Choosing N-representability conditions beyond P, Q and G: 6 electrons in 5 orbitals of formyl cyanide with its C2–H bond stretched to 1.45 Å

Formyl cyanide (C₂HNO, SMILES O=CC#N, with its heavy atoms numbered from the left), with its C2–H bond stretched from 1.11 to 1.45 Å. It lies in the xy plane. Bond lengths in Å: O–C2 1.20. We keep 6 electrons in 5 localized RHF/cc-pVDZ orbitals, and freeze the other 22. Filled in the mean field: 1 = σ(C2–H), 2 = πz(O–C2), 3 = p(O). Empty: 4 = πz*(O–C2), 5 = σ*(C2–H).

H = Σ h_pq E_pq + ½ Σ (pq|rs)(E_pq E_rs − δ_qr E_ps), where E_pq = a_p†a_q + b_p†b_q, and a and b annihilate up and down electrons. Our bounds are for this finite model, defined by these rounded integrals, with h_pq = h_qp, (pq|rs) = (qp|rs) = (rs|pq) and all others zero. All energies are in millihartree.
h11 = −2494, h22 = −2959, h33 = −3030, h44 = −2497, h55 = −2000, h13 = −151, h15 = −306, h24 = −234, h35 = 127
(11|11) = 605, (11|22) = 333, (11|33) = 296, (11|44) = 408, (11|55) = 562, (22|22) = 582, (22|33) = 580, (22|44) = 532, (22|55) = 350, (33|33) = 743, (33|44) = 499, (33|55) = 325, (44|44) = 564, (44|55) = 415, (55|55) = 569
(12|12) = 10, (13|13) = 8, (14|14) = 29, (15|15) = 156, (23|23) = 26, (24|24) = 158, (25|25) = 8, (34|34) = 14, (35|35) = 34, (45|45) = 23
(11|13) = −8, (11|15) = 24, (11|24) = −83, (11|35) = 47, (22|13) = 24, (22|15) = 83, (22|24) = 90, (22|35) = −51, (33|13) = 24, (33|15) = 59, (33|24) = 155, (33|35) = −96, (44|13) = 23, (44|15) = 116, (44|24) = −1, (44|35) = −23, (55|13) = −7, (55|15) = 6, (55|24) = −68, (55|35) = 43
(12|14) = −16, (12|23) = 3, (12|25) = 8, (12|34) = −1, (12|45) = −13, (13|15) = 28, (13|24) = −1, (13|35) = −4, (14|23) = −2, (14|25) = −13, (14|34) = 1, (14|45) = 23, (15|24) = −36, (15|35) = −12, (23|25) = −3, (23|34) = 17, (23|45) = −7, (24|35) = −53, (25|34) = −5, (25|45) = −11, (34|45) = −2

How cheaply can we bound the energy E of the lowest singlet to within 1? The variational 2-RDM (two-electron reduced density matrix) lower bound, or bootstrap, is a semidefinite program. Its unknowns are the one- and two-body moments (expectation values), and it minimizes ⟨H⟩ under conditions that the true state meets. The moments that it finds, the minimizer, need not be those of any state. They can be taken real, and averaged over spin rotations and the changes of orbitals' signs that leave H unchanged. We start with the sum rules ⟨N⟩ = 6, ⟨E_pq N⟩ = 6⟨E_pq⟩ and ⟨S²⟩ = 0, and with ⟨O†O⟩ ≥ 0 for every O that removes two electrons (the P condition), adds two (Q) or moves one (G). At each step we try further conditions, going on to larger ones, up to a limit, if none gains much. We shortlist them by their results, and from that list keep the cheapest that meets the target, or else the cheapest that gains at least two thirds as much as the best.

For orbital 1, say, α1 = a1†a1, β1 = b1†b1, α1′ = 1 − α1, n1 = E11, m1 = 2 − n1, S1 is its spin, and z1, s1 and d1 project on zero, single and double occupation. A configuration lists the number of electrons in each orbital. The upper bound comes from a truncated configuration-interaction (CI) trial state, here CI in the configurations 22200, 20220, 02202, 21111, 11211, 12102, 21210, 22101, 00222, 22002, 20121 and 02220, at −10349.48. Its main configurations, with their weights rounded down, are 22200 94.0%, 20220 2.7%, 02202 1.8%, 21111 0.53%, 11211 0.25%, 12102 0.14%. We build several such states with the help of full CI, which is affordable here, and pick one with a small error. Full CI also guides the search, by showing how much is left to gain. Numbers are computed in floating point unless they are called proved. Proved bounds are rounded outwards. Unproved energies and gains can be off by 1 in their last digit, as we round them so that they add up. Working uses the printed numbers, an expectation value given without working uses the unrounded moments, and a 0 may be a small number rounded.

Step 1. P, Q and G give −10353.06, which leaves a gap of 3.58. We show a few of the moments, rounded, in units of 10⁻⁴. We mostly pick ones that differ a lot from the trial state's, or that a test below depends on.
moment | meaning | trial state | minimizer
z1 | σ(C2–H) empty | 197 | 222
m1n4 | holes in σ(C2–H) times electrons in πz*(O–C2) | 65 | 262
m2n4 | holes in πz(O–C2) times electrons in πz*(O–C2) | 1240 | 1365
n4n5 | electrons in πz*(O–C2) times electrons in σ*(C2–H) | 114 | 309
S1·S4 | spin correlation of σ(C2–H) and πz*(O–C2) | 3 | 22
E51² | a pair from σ(C2–H) to σ*(C2–H) | −2739 | −2836
E41E52 | electrons from σ(C2–H) to πz*(O–C2) and from πz(O–C2) to σ*(C2–H) | 383 | 801
Against the trial state, the minimizer changes the terms of H that move no electrons by +5.6. Among the others, it saves most on moving two electrons from σ(C2–H) and πz(O–C2) to πz*(O–C2) and σ*(C2–H) (−1.8), then a pair from σ(C2–H) to σ*(C2–H) (−1.5), then a pair from πz(O–C2) to πz*(O–C2) (−1.3).
With K = n4 + n5 electrons excited, ⟨K(K − 1)⟩/⟨K⟩ would be 1 for double excitations alone. It is 1.04 in the trial state and 1.34 in the minimizer, whose excitations come in larger bunches.

Erdahl's T1 condition is ⟨O†O + OO†⟩ ≥ 0 for any sum O of products of three annihilators. The three-body terms cancel. T2 is like T1, but for products of a creator followed by two annihilators. The negative eigenvalues of the whole T1 matrix, over spin orbitals, add up to −587 in those units, with most weight on products of the orbitals 145 (22%), 124 (12%), 125 (10%) and 224 (8%). Those of T2 add up to −3588, led by 2†15 (8%), 4†15 (6%), 5†24 (5%) and 4†24 (5%).

To find the numbered tests, we scan thousands of simple inequalities at the minimizer, and pick a few that it breaks, favouring short ones with a large estimated gain.

(1) X = α2′ + β5 − α4 takes integer values, so X(X − 1) ≥ 0.
⟨½X(X − 1)⟩ = ⟨α4 − α2′α4 + α2′β5 − α4β5⟩ = 377 − 356 + 54 − 85 = −10, which is impossible. The trial state gives 3.2. Mixing in 10/13.2 ≈ 76% of the trial state would repair it, so alone it can close at most that much of the gap.

(2) The spin of πz*(O–C2) can couple to σ(C2–H) only while that holds one electron, and S1·S4 is −¾ in a singlet and ¼ in a triplet. So S1·S4 ≤ ¼ s1.
⟨¼ s1 − S1·S4⟩ = ¼(35) − 22 = −13.25, which is impossible. The trial state gives 7.2.

T2′ extends T2 by letting each of its two squares add its own single annihilators, on any of the same orbitals, to O. Braces limit O to some orbitals. Three sets in braces give the orbitals for each of O's three factors. Doublet or quartet limits O to that spin. We can ask that a few orbitals have a positive reduced density matrix, with only the electron numbers and spins that the other orbitals can complete. Its higher moments are new unknowns, shared with any other condition on those orbitals.
A condition's cost is its number of Lagrange multipliers: one for an equation or inequality, and r(r + 1)/2 for each spin block with r rows, which makes 1000 for P, Q and G. Its least eigenvalue is that of its matrix at the current minimizer, in the moments' units, with a row for each distinct product of operators. Its gain is the rise in the bound when we add it and solve again. A density matrix has a row for each allowed state. Higher moments are chosen to make the least eigenvalue as large as possible, even where kept conditions share them.
To search for good orbitals for a type of condition, we estimate the gains of many choices, solve with up to three of the most promising, and list the best. Other candidates may just take the orbitals of a numbered test. In all we solve with 15 conditions, and list 8.
condition | cost | least eigenvalue | gain
(1) alone | 1 | – | 0.09
density matrix of {1,4} | 15 | −6.9 | 0.09
T2′ on {1}†{1}{4} | 22 | −14 | 0.05
T1 on {2}{1,5}{2,4} | 24 | −34 | 0.39
(1) for every choice of orbitals | 30 | – | 0.09
T1 on {1,3,5} | 37 | −22 | 0.39
quartet T2 on {1,3,4,5}†{1,4}{2,4} | 78 | −36 | 0.62
density matrix of {1,3,5} | 91 | −2.7 | 0.69
We keep quartet T2 on {1,3,4,5}†{1,4}{2,4}, and the gap falls to 2.96.

Step 2.
moment | meaning | trial state | minimizer
m1n4 | holes in σ(C2–H) times electrons in πz*(O–C2) | 65 | 235
m2n4 | holes in πz(O–C2) times electrons in πz*(O–C2) | 1240 | 1326
n4n5 | electrons in πz*(O–C2) times electrons in σ*(C2–H) | 114 | 299
E21E54 | electrons from σ(C2–H) to πz(O–C2) and from πz*(O–C2) to σ*(C2–H) | 284 | 415
E41E52 | electrons from σ(C2–H) to πz*(O–C2) and from πz(O–C2) to σ*(C2–H) | 383 | 715
⟨K(K − 1)⟩/⟨K⟩ is 1.29, against 1.04 in the trial state.

The negative eigenvalues of T1 add up to −360, led by 145 (17%), 125 (15%), 244 (9%) and 155 (9%). Those of T2 add up to −2295, led by 2†15 (7%), 4†15 (7%), 5†24 (5%) and 1†15 (5%).

(3) This tests the amplitude for moving two electrons from σ(C2–H) and πz*(O–C2) to πz(O–C2) and σ*(C2–H) with the T2 operators u = b1†a1a5, v = b1†a2a4 and w = b2†a1a4, writing (u,v) for ⟨u†v + vu†⟩.
(u,u) = ⟨α1β1′α5 + α1′β1α5′⟩ = ⟨α1′ − α1′β1′ − α1′α5 + β1′α5⟩ = 234 − 212 − 227 + 227 = 22
(v,v) = ⟨β1′α2α4 + β1α2′α4′⟩ = ⟨α2′ − β1′α2′ + β1′α4 − α2′α4⟩ = 348 − 47 + 59 − 348 = 12
(w,w) = ⟨α1β2′α4 + α1′β2α4′⟩ = ⟨α1′ − α1′β2′ − α1′α4 + β2′α4⟩ = 234 − 47 − 59 + 314 = 442
(u,v) = ⟨a1†a5†a4a2⟩ = 0
(u,w) = ⟨−a5†b2†b1a4⟩ = −109
(v,w) = ⟨−a2†b2†b1a1⟩ = −56
For O = 3u + 2v + w, (O,O) = 9(22) + 4(12) + 442 + 12(0) + 6(−109) + 4(−56) = −190, which is impossible. The trial state gives 162. So alone it can close at most 190/352 ≈ 54% of the gap.

(4) X = n4 − m2, the electrons in πz(O–C2) and πz*(O–C2) less 2, takes integer values, so X² ≥ X.
⟨X⟩ = ⟨n4 − m2⟩ = 762 − 697 = 65
⟨X²⟩ = ⟨m2 + n4 + 2 z2 + 2 d4 − 2 m2n4⟩ = 697 + 762 + 2(295) + 2(319) − 2(1326) = 35
⟨½X(X − 1)⟩ = ½(35) − ½(65) = −15, which is impossible. The trial state gives 3.2.

We solve with 13 conditions, and list 8.
condition | cost | least eigenvalue | gain
(3) alone | 1 | – | 0.21
T1 on {1,2} | 3 | 9444 | 0.00
(3) with any coefficients | 6 | −13 | 0.24
(4) for every choice of orbitals | 10 | – | 0.10
density matrix of {1,2} | 15 | 1.7 | 0.00
T1 on {2}{1,2}{4,5} | 24 | −9.1 | 0.09
quartet T2 on {1,2}†{1,4,5}{2,4,5} | 78 | −18 | 0.28
density matrix of {1,3,5} | 91 | −2.7 | 0.73
We keep the density matrix of {1,3,5}, and the gap falls to 2.23.

Step 3.
moment | meaning | trial state | minimizer
m1m2 | holes in σ(C2–H) times holes in πz(O–C2) | 53 | 152
m1n4 | holes in σ(C2–H) times electrons in πz*(O–C2) | 65 | 181
m2n5 | holes in πz(O–C2) times electrons in σ*(C2–H) | 114 | 222
n4n5 | electrons in πz*(O–C2) times electrons in σ*(C2–H) | 114 | 247
E42 | an electron from πz(O–C2) to πz*(O–C2) | −310 | −352
⟨K(K − 1)⟩/⟨K⟩ is 1.23, against 1.04 in the trial state.

The negative eigenvalues of T1 add up to −250, led by 125 (22%), 145 (14%), 245 (11%) and 244 (11%). Those of T2 add up to −1575, led by 4†15 (7%), 2†15 (6%), 2†24 (6%) and 1†24 (5%).

(5) This tests the amplitude for moving two electrons from σ(C2–H) and πz*(O–C2) to πz(O–C2) and σ*(C2–H) with the T2 operators u = a1†a2a4, v = b1†b2a4, w = b5†a4b4 and x = b2†b1a4.
(u,u) = ⟨α1′α2α4 + α1α2′α4′⟩ = ⟨α2′ − α1′α2′ + α1′α4 − α2′α4⟩ = 347 − 35 + 44 − 346 = 10
(v,v) = ⟨β1′β2α4 + β1β2′α4′⟩ = ⟨β2′ − β1′β2′ + β1′α4 − β2′α4⟩ = 347 − 35 + 46 − 308 = 50
(w,w) = ⟨α4β4β5′ + α4′β4′β5⟩ = ⟨β5 + α4β4 − α4β5 − β4β5⟩ = 274 + 309 − 69 − 54 = 460
(x,x) = ⟨β1β2′α4 + β1′β2α4′⟩ = ⟨β1′ − β1′β2′ − β1′α4 + β2′α4⟩ = 228 − 35 − 46 + 308 = 455
(u,v) = ⟨a1†b2†b1a2⟩ = 5
(u,w) = ⟨−a2†b5†b4a1⟩ = −90
(u,x) = ⟨a2†b2†b1a1⟩ = 62
(v,w) = ⟨−b2†b5†b4b1⟩ = −88
(v,x) = 0
(w,x) = ⟨−b1†b5†b4b2⟩ = −2
For O = 11u + 2v + 2w − x, (O,O) = 121(10) + 4(50) + 4(460) + 455 + 44(5) + 44(−90) − 22(62) + 8(−88) − 4(0) − 4(−2) = −2095, which is impossible. The trial state gives 621.

(6) This tests the amplitude for moving two electrons from σ(C2–H) and πz*(O–C2) to πz(O–C2) and σ*(C2–H) with the T1 operators u = a2a4b5, v = a1a5b5 and w = a1a4b4.
(u,u) = ⟨α2α4β5 + α2′α4′β5′⟩ = ⟨α2′ − α2′α4 − α2′β5 + α4β5⟩ = 347 − 346 − 59 + 69 = 11
(v,v) = ⟨α1α5β5 + α1′α5′β5′⟩ = ⟨α1′ − α1′α5 − α1′β5 + α5β5⟩ = 228 − 222 − 218 + 228 = 16
(w,w) = ⟨α1α4β4 + α1′α4′β4′⟩ = ⟨α1′ − α1′α4 − α1′β4 + α4β4⟩ = 228 − 44 − 46 + 309 = 447
(u,v) = ⟨a1†a5†a4a2⟩ = 2
(u,w) = ⟨a2†b5†b4a1⟩ = 90
(v,w) = ⟨a5†b5†b4a4⟩ = 62
For O = 5u + 2v − w, (O,O) = 25(11) + 4(16) + 447 + 20(2) − 10(90) − 4(62) = −322, which is impossible. The trial state gives 93. So alone it can close at most 322/415 ≈ 78% of the gap.

We solve with 18 conditions, and list 9.
condition | cost | least eigenvalue | gain
(6) alone | 1 | – | 0.17
T1 on {1,2} | 3 | 9461 | 0.00
(6) with any coefficients | 6 | −12 | 0.18
(5) with any coefficients | 10 | −18 | 0.30
T1 on {4}{1,2}{4,5} | 24 | −12 | 0.13
quartet T2 on {1,2}†{1,4,5}{2,4,5} | 78 | −22 | 0.30
density matrix of {2,4,5} | 91 | −1.2 | 0.13
T1 on {1,2,4,5} | 220 | −24 | 0.40
T2′ on {1,2,5}†{2}{4,5} | 231 | −15 | 0.23
We keep (5) with any coefficients, and the gap falls to 1.93.

Step 4.
moment | meaning | trial state | minimizer
m3 | holes in p(O) | 87 | 125
m1n4 | holes in σ(C2–H) times electrons in πz*(O–C2) | 65 | 142
E42 | an electron from πz(O–C2) to πz*(O–C2) | −310 | −335
E51n4 | an electron from σ(C2–H) to σ*(C2–H), times electrons in πz*(O–C2) | −14 | −61
E21E54 | electrons from σ(C2–H) to πz(O–C2) and from πz*(O–C2) to σ*(C2–H) | 284 | 334
Against the trial state, the minimizer changes the terms of H that move no electrons by +4.41. Among the others, it saves most on moving an electron from πz(O–C2) to πz*(O–C2) (−1.07), then two electrons from σ(C2–H) and πz(O–C2) to πz*(O–C2) and σ*(C2–H) (−0.78), then two electrons from πz(O–C2) and p(O) to πz*(O–C2) and σ*(C2–H) (−0.77).

The negative eigenvalues of T1 add up to −164, led by 125 (19%), 145 (16%), 155 (11%) and 244 (10%). Those of T2 add up to −908, led by 4†15 (8%), 5†24 (7%), 2†15 (7%) and 5†45 (6%).

(7) This tests the amplitude for moving two electrons from σ(C2–H) and πz*(O–C2) to πz(O–C2) and σ*(C2–H) with the T1 operators u = a2a4b5, v = b1a2a4, w = a1a4b4 and x = a2b2a5.
(u,u) = ⟨α2α4β5 + α2′α4′β5′⟩ = ⟨α2′ − α2′α4 − α2′β5 + α4β5⟩ = 14.4
(v,v) = ⟨β1α2α4 + β1′α2′α4′⟩ = ⟨α4 + β1′α2′ − β1′α4 − α2′α4⟩ = 15.4
(w,w) = ⟨α1α4β4 + α1′α4′β4′⟩ = ⟨α1′ − α1′α4 − α1′β4 + α4β4⟩ = 468.4
(x,x) = ⟨α2β2α5 + α2′β2′α5′⟩ = ⟨α5 + α2′β2′ − α2′α5 − β2′α5⟩ = 490.8
(u,v) = ⟨−b5†b1α2′ + b5†b1α4⟩ = −2.9
(u,w) = ⟨a2†b5†b4a1⟩ = 83.5
(u,x) = ⟨−a4†b5†b2a5⟩ = −0.8
(v,w) = ⟨a1†b4†b1a2⟩ = 4
(v,x) = ⟨−a5†b2†b1a4⟩ = −83.5
(w,x) = 0
For O = 6u + 5v − w + x, (O,O) = 36(14.4) + 25(15.4) + 468.4 + 490.8 + 60(−2.9) − 12(83.5) + 12(−0.8) − 10(4) + 10(−83.5) − 2(0) = −198, which is impossible. The trial state gives 93.

(8) This tests the amplitude for moving two electrons from σ(C2–H) and πz*(O–C2) to πz(O–C2) and σ*(C2–H) with the T2 operators u = b2†a2a4, v = b1†a1a4, w = b1†a2a5 and x = b3†a1a4.
(u,u) = ⟨α2β2′α4 + α2′β2α4′⟩ = ⟨α2′ − α2′β2′ − α2′α4 + β2′α4⟩ = 343 − 296 − 341 + 303 = 9
(v,v) = ⟨α1β1′α4 + α1′β1α4′⟩ = ⟨α1′ − α1′β1′ − α1′α4 + β1′α4⟩ = 231 − 208 − 35 + 36 = 24
(w,w) = ⟨β1′α2α5 + β1α2′α5′⟩ = ⟨α2′ − β1′α2′ + β1′α5 − α2′α5⟩ = 343 − 31 + 218 − 37 = 493
(x,x) = ⟨α1β3′α4 + α1′β3α4′⟩ = ⟨α1′ − α1′β3′ − α1′α4 + β3′α4⟩ = 231 − 15 − 35 + 25 = 206
(u,v) = ⟨−a1†b2†b1a2⟩ = −11
(u,w) = ⟨−a5†b2†b1a4⟩ = −84
(u,x) = ⟨−a2†b3†b2a1⟩ = −13
(v,w) = ⟨a2†a5†a4a1⟩ = 84
(v,x) = ⟨b3†b1α1′ − b3†b1α4⟩ = 35 − (−15) = 50
(w,x) = 0
For O = 8u − 4v + 2w + x, (O,O) = 64(9) + 16(24) + 4(493) + 206 − 64(−11) + 32(−84) + 16(−13) − 16(84) − 8(50) + 4(0) = −798, which is impossible. The trial state gives 124.

We solve with 26 conditions, and list 12. From a long list like this one we also drop some at random, but never the best of all.
condition | cost | least eigenvalue | gain
(8) alone | 1 | – | 0.08
(8) with any coefficients | 10 | −9.6 | 0.09
T1 on {1,2,3} | 37 | 9403 | 0.00
T1 on {1,5}{2,4}{2,4} | 39 | −8.5 | 0.05
quartet T2 on {1,2,5}†{2,5}{4,5} | 45 | −7.1 | 0.04
T1 on {1,2,4,5} | 220 | −9.3 | 0.12
T2′ on {2,4}†{1,5}{2,4} | 336 | −15 | 0.11
density matrices of {1,2,3}, {1,2,4}, {1,2,5} and {2,4,5} | 364 | −0.88 | 0.15
density matrix of {1,2,4,5} | 475 | −1.4 | 0.69
T2′ on {2,4,5} | 606 | −3.5 | 0.00
all of T1 | 875 | −17 | 0.66
quartet T2 | 1275 | −19 | 0.75
We keep the density matrix of {1,2,4,5}, and the gap falls to 1.24.

Step 5.
moment | meaning | trial state | minimizer
m3 | holes in p(O) | 87 | 108
n4 | electrons in πz*(O–C2) | 671 | 697
n5 | electrons in σ*(C2–H) | 515 | 545
E42 | an electron from πz(O–C2) to πz*(O–C2) | −310 | −334
E42E53 | electrons from πz(O–C2) to πz*(O–C2) and from p(O) to σ*(C2–H) | 1398 | 1475

The negative eigenvalues of T1 add up to −26, led by 344 (18%), 244 (18%), 125 (14%) and 145 (12%). Those of T2 add up to −181, led by 4†15 (8%), 2†34 (8%), 4†24 (8%) and 2†24 (8%).

We solve with 9 conditions, and list 5.
condition | cost | least eigenvalue | gain
T1 on {1,2,3,4} | 220 | 0.51 | 0.00
quartet T2 on {1,2,3,4,5}†{2,4,5}{3,4,5} | 465 | −0.89 | 0.03
density matrix of {1,3,4,5} | 475 | −0.26 | 0.09
all of T1 | 875 | −5.9 | 0.14
T2′ on {1,2,3}†{2,4,5}{3,4,5} | 1549 | −1.2 | 0.06
We keep all of T1, and the gap falls to 1.10.

We stop here, as the bound is within 0.3 of the exact energy.

These five additions cost 1529, and fall short of the target. Leaving out each addition in turn would lose 0.00, 0.01, 0.00, 0.17 and 0.14. For comparison, P, Q and G would leave 1.33 with all of T1 at a cost of 875, or 0.84 with all of T2′ at a cost of 10455.

For the conditions that we kept, the Lagrange multipliers write H as a constant plus terms with nonnegative expectation values (a sum-of-squares certificate, too long to print). Rounding them and the trial state, checking in exact arithmetic and rounding the result outwards proves −10350.58 ≤ E ≤ −10349.47.
Evaluating the certificate in the trial state shows where the remaining gap is, rounded so as to add up: 0.15 in Q, 0.39 in G, 0.06 in the density matrix of {1,3,5}, 0.18 in the density matrix of {1,2,4,5} and 0.32 in all of T1. The other conditions have under 0.01 each. Full CI gives −10350.29, so 0.81 of the gap is the trial state's own error.